H in an anisotropic trap, m = 1: bounding the mean square of z from both sides by a moment bootstrap

An electron moves at distance r from a charge 1 fixed at the origin, and at distance ρ from the z axis. A harmonic trap centred on the origin has frequency 0.04 along z and 0.1 across. E is the lowest level with angular momentum 1 about the z axis. In atomic units
  H = −∇²/2 + V, with V = −1/r + ρ²/200 + z²/1250.
Take it as known from a trial state that E ≤ −0.047563. The trial state's other means are not bounds, however. The task is to bound the mean square of z in the exact state, without a basis set.

The configurations are 0 ≤ ρ ≤ r, and V = −1/r + r²/1250 + 21ρ²/5000. The lowest state is unique and has no nodes beyond those that its symmetry forces, so it is χ times a function of r and ρ, where χ = x + iy. As ∇²χ = 0, ∇²(χf) = χΔf, where Δf = ∇²f + 2∇χ·∇f/χ. Then
  |∇r|² = 1, |∇ρ|² = 1, ∇r·∇ρ = ρ/r, Δr = 4/r, Δρ = 3/ρ.
The quantity to bound is the mean of O = r² − ρ². In the trial state, which comes from a large variational calculation, this mean is about 3.57 (computed).

Let ψ be the lowest state, ⟨X⟩ the mean of X with weight |ψ|², and g = ∇ ln(ψ/χ). For any function f, ⟨f(H − E)⟩ = 0, which after integrating by parts reads
  ⟨f|g|²/2 + f(V − E) − Δf/4⟩ = 0.
For any vector field Y, integrating by parts gives
  ⟨Y·g + div Y/2⟩ = 0,
where div includes the weight |χ|², so that div(h∇v) = ∇h·∇v + hΔv. Here Y and ∇f must stay bounded near the charges, have no jumps, and grow at most like a power, so that no boundary term is left. The bootstrap keeps a few of these identities, forgets that they come from a wave function, and allows any probability distribution of the configuration and of g that satisfies them. The bound is the most extreme mean of any allowed distribution. An identity that this distribution already satisfies can't improve it alone. One that it violates may not either, if other distributions tie with it. To prove a bound, add the identities with multipliers, so that f and Y become sums, and κ multiplies the virial theorem, ⟨|g|²/2 − V′/2⟩ = 0, where V′ is the derivative of V with respect to a dilation, which multiplies each term by its degree in length. Completing the square in g gives
  ⟨f(V − E) − κV′/2 − Δf/4 + div Y/2 − |Y|²/(2(f + κ))⟩ ≤ 0, provided that f ≥ 0 and f + κ ≥ 0.
As f ≥ 0, this stays true with E raised to −0.047563. Call the function in these brackets U. Then if O + U ≥ C everywhere, ⟨O⟩ ≥ C, and if O − U ≤ C everywhere, ⟨O⟩ ≤ C. “Proved” means that this was verified rigorously for all configurations by Bernstein subdivision. Proved bounds are rounded outwards. Limits are for ε → 0⁺, and a vanishing probability can still add to a mean that is large there. The distributions are rounded, so they meet even the kept identities only to within about 3% of their terms.

Each round scans a list of 17 simple identities for single additions, taking each f with its matching Y. It also looks for groups, by adding all the identities up to some degree and, if they gain, dropping the least useful in turn. It sets aside additions that gain too little, are numerically doubtful, or would bring more than 6 new identities or 14 in all. Of the rest it keeps the one with the largest estimate of ln(old gap/new gap)/(n + 1), even if another has a better bound. Here n is the number of identities added, and the gap is to the trial state's mean of O. Any other additions shown are picked afterwards, and only if their bounds are worse and don't nearly tie. The tests on the distributions also come afterwards, and play no part in the choice.

First the lower bound. Start with (1) and (2):
  (1) f = 1: ⟨|g|²⟩/2 − ⟨1/r⟩ + ⟨r²⟩/1250 + 21⟨ρ²⟩/5000 − E = 0.
  (2) Y = ∇r: ⟨∇r·g⟩ + 2⟨1/r⟩ = 0.
These alone give nothing beyond the range of O itself (computed).

Round 1. Some of the candidate identities:
  (3) Y = r∇r: ⟨r∇r·g⟩ + 5/2 = 0.
  (4) The virial theorem, from ⟨[H, G]⟩ = 0 for the generator G of dilations: ⟨|g|²⟩/2 − ⟨1/r⟩/2 − ⟨r²⟩/1250 − 21⟨ρ²⟩/5000 = 0.
Adding identities to those kept so far would give (computed):
  (3): ⟨O⟩ ≥ 1.5
  (4): no gain (meaning under about 1% of what is left to gain)
Keep (3). With f = 238 and Y = (119 + 12.5r)∇r, ⟨O⟩ ≥ 1.4 is proved.
The allowed distribution with the smallest ⟨O⟩ is about this one (computed), which no wave function has:
  probability 0.5 at r = 3.6, ρ = 3.6 (perpendicular to the axis), with g = −0.689∇r
  probability 0.5 at r = 3.63, ρ = 3.25 (at 64° to the axis), with g = −0.691∇r
  probability 0.069ε at r = ε, ρ = 0 (at the origin, along the axis), with g = −0.5∇r

Round 2. Some of the candidate identities, tested on this distribution with E = −0.047563:
  (4) as above.
    Here the left side is 0.238 − 0.173 − 0.010 − 0.049 ≈ 0.006.
  (5) f = r²: ⟨r²|g|²⟩/2 − 5/2 − ⟨r⟩ + ⟨r⁴⟩/1250 + 21⟨r²ρ²⟩/5000 − E⟨r²⟩ = 0.
    Here the left side is 3.11 − 2.50 − 3.62 + 0.14 + 0.64 + 0.62 ≈ −1.61.
  (6) Y = r²∇r: ⟨r²∇r·g⟩ + 3⟨r⟩ = 0.
    Here the left side is −9.0 + 10.8 ≈ 1.8.
  (7) f = r: ⟨r|g|²⟩/2 − ⟨1/r⟩ − 1 + ⟨r³⟩/1250 + 21⟨rρ²⟩/5000 − E⟨r⟩ = 0.
    Here the left side is 0.86 − 0.35 − 1.00 + 0.04 + 0.18 + 0.17 ≈ −0.10.
Adding identities to those kept so far would give (computed):
  (4): ⟨O⟩ ≥ 1.51
  (5) and (6): ⟨O⟩ ≥ 2.52
  (7): no gain
Keep (5) and (6). Leaving one of them out would give, for example (computed):
  (5) alone: no gain
With f = 232 + 0.48r² and Y = (116 + 10.3r + r²)∇r, ⟨O⟩ ≥ 2.51 is proved.
The allowed distribution with the smallest ⟨O⟩ is about this one (computed), which no wave function has:
  probability 0.962 at r = 3.37, ρ = 3.37 (perpendicular to the axis), with g = −0.683∇r
  probability 0.026 at r = 3.8, ρ = 0 (along the axis), with g = −0.71∇r
  probability 0.012 at r = 13, ρ = 0 (along the axis), with g = −1.34∇r
  probability 0.053ε at r = ε, ρ = 0 (at the origin, along the axis), with g = −0.5∇r

Round 3. Some of the candidate identities, tested on this distribution with E = −0.047563:
  (8) Y = rρ∇ρ: ⟨rρ∇ρ·g⟩ + 2⟨r⟩ + ⟨ρ²/r⟩/2 = 0.
    Here the left side is −7.46 + 6.99 + 1.62 ≈ 1.15.
  (4) as above.
    Here the left side is 0.242 − 0.173 − 0.011 − 0.046 ≈ 0.012.
  (7) as above.
    Here the left side is 0.92 − 0.35 − 1.00 + 0.05 + 0.15 + 0.17 ≈ −0.06.
Adding identities to those kept so far would give (computed):
  (8): ⟨O⟩ ≥ 2.95
  (4): ⟨O⟩ ≥ 2.61
  (7): ⟨O⟩ ≥ 3.00
Keep (7). With f = 261 − 11r + 1.06r² and Y = (125 + 5.7r + 1.2r²)∇r, ⟨O⟩ ≥ 2.97 is proved.
The allowed distribution with the smallest ⟨O⟩ is about this one (computed), which no wave function has:
  probability 0.383 at r = 2.4, ρ = 0 (along the axis), with g = −0.605∇r
  probability 0.31 at r = 3.1, ρ = 3.1 (perpendicular to the axis), with g = −0.65∇r
  probability 0.3 at r = 5.15, ρ = 5.15 (perpendicular to the axis), with g = −0.801∇r
  probability 0.007 at r = 10, ρ = 0 (along the axis), with g = −1.18∇r
  probability 0.022ε at r = ε, ρ = 0 (at the origin, along the axis), with g = −0.479∇r

Round 4. Some of the candidate identities, tested on this distribution with E = −0.047563:
  (9) Y = ρ²∇r: ⟨ρ²∇r·g⟩ + 3⟨ρ²/r⟩ = 0.
    Here the left side is −8.31 + 7.52 ≈ −0.79.
  (4) as above.
    Here the left side is 0.237 − 0.170 − 0.011 − 0.046 ≈ 0.010.
  (8) as above.
    Here the left side is −8.31 + 6.99 + 1.25 ≈ −0.07.
  (10) Y = ρ∇ρ: ⟨ρ∇ρ·g⟩ + 2 = 0.
    Here the left side is −1.86 + 2.00 ≈ 0.14.
Adding identities to those kept so far would give (computed):
  (9): ⟨O⟩ ≥ 3.04
  (4): ⟨O⟩ ≥ 3.05
  (8): no gain
  (10): ⟨O⟩ ≥ 3.10
Keep (10). With f = 405.3 − 30r + 2.2r² and Y = (187.7 + 0.8r + 1.56r²)∇r + 2ρ∇ρ, ⟨O⟩ ≥ 3.08 is proved.

Now the upper bound. Start with (1) and (2).
With f = 1260 and Y = 630∇r, ⟨O⟩ ≤ 98 is proved.
The allowed distribution with the largest ⟨O⟩ is about this one (computed), which no wave function has:
  probability 0.909 at r = 3.85, ρ = 0 (along the axis), with g = −0.5∇r
  probability 0.091 at r = 6.7, ρ = 0 (along the axis), with g = −0.5∇r
  probability 79ε² at r = 1/ε, ρ = 0 (far away, along the axis), with g = −0.5∇r

Round 1. Some of the candidate identities, tested on this distribution with E = −0.047563:
  (10) as above.
    Here the left side is 0 + 2.00 ≈ 2.00.
  (7) as above.
    Here the left side tends to +∞.
  (4) as above.
    Here the left side is 0.125 − 0.125 − 0.077 + 0 ≈ −0.077.
Adding identities to those kept so far would give (computed):
  (7) and (10): ⟨O⟩ ≤ 19
  (4): ⟨O⟩ ≤ 77
Keep (7) and (10). Leaving one of them out would give, for example (computed):
  (7) alone: ⟨O⟩ ≤ 67
With f = 390 + 30r and Y = 210∇r + 37ρ∇ρ, ⟨O⟩ ≤ 19 is proved.
The allowed distribution with the largest ⟨O⟩ is about this one (computed), which no wave function has:
  probability 0.941 at r = 3.17, ρ = 3.17 (perpendicular to the axis), with g = −0.433∇r − 0.242∇ρ
  probability 0.059 at r = 18, ρ = 0 (along the axis), with g = −0.226∇r
  probability 0.022ε at r = ε, ρ = 0 (at the origin, along the axis), with g = −0.538∇r

Round 2. Some of the candidate identities, tested on this distribution with E = −0.047563:
  (8) as above.
    Here the left side is −6.38 + 8.09 + 1.49 ≈ 3.20.
  (4) as above.
    Here the left side is 0.216 − 0.161 − 0.023 − 0.040 ≈ −0.008.
  (3) as above.
    Here the left side is −2.25 + 2.50 ≈ 0.25.
Adding identities to those kept so far would give (computed):
  (8): ⟨O⟩ ≤ 10.0
  (4): ⟨O⟩ ≤ 18.7
  (3): ⟨O⟩ ≤ 17.8
Keep (8). With f = 110 + 33r and Y = 90∇r + (10ρ + 3.3rρ)∇ρ, ⟨O⟩ ≤ 10.3 is proved.
The allowed distribution with the largest ⟨O⟩ is about this one (computed), which no wave function has:
  probability 0.9644 at r = 2.77, ρ = 2.77 (perpendicular to the axis), with g = −0.447∇r − 0.263∇ρ
  probability 0.035 at r = 17, ρ = 0 (along the axis), with g = −0.134∇r
  probability 0.0006 at r = 34, ρ = 34 (perpendicular to the axis), with g = −0.073∇r − 3.37∇ρ

Round 3. Some of the candidate identities, tested on this distribution with E = −0.047563:
  (4) as above.
    Here the left side is 0.247 − 0.175 − 0.015 − 0.034 ≈ 0.023.
  (3) as above.
    Here the left side is −2.05 + 2.50 ≈ 0.45.
  (6) as above.
    Here the left side is −9.00 + 9.86 ≈ 0.86.
Adding identities to those kept so far would give (computed):
  (4): ⟨O⟩ ≤ 9.2
  (3): ⟨O⟩ ≤ 4.2
  (6): no gain
Keep (3). With f = 414.26 + 55.6r and Y = (237 + 34r)∇r + (4ρ + 5.559rρ)∇ρ, ⟨O⟩ ≤ 4.19 is proved.

Round 4. Some of the candidate identities:
  (11) f = r³: ⟨r³|g|²⟩/2 − 9⟨r⟩/2 − ⟨r²⟩ + ⟨r⁵⟩/1250 + 21⟨r³ρ²⟩/5000 − E⟨r³⟩ = 0.
  (12) Y = r³∇r: ⟨r³∇r·g⟩ + 7⟨r²⟩/2 = 0.
Adding identities to those kept so far would give (computed):
  (5) and (6): ⟨O⟩ ≤ 3.94
  (4): ⟨O⟩ ≤ 3.88
  (11) and (12): ⟨O⟩ ≤ 4.02
Keep (4). With f = 424.2 + 56.1r, Y = (252.7 + 34r)∇r + (4.18ρ + 5.61rρ)∇ρ and κ = 40, ⟨O⟩ ≤ 3.89 is proved.

Together, 3.08 ≤ ⟨O⟩ ≤ 3.89.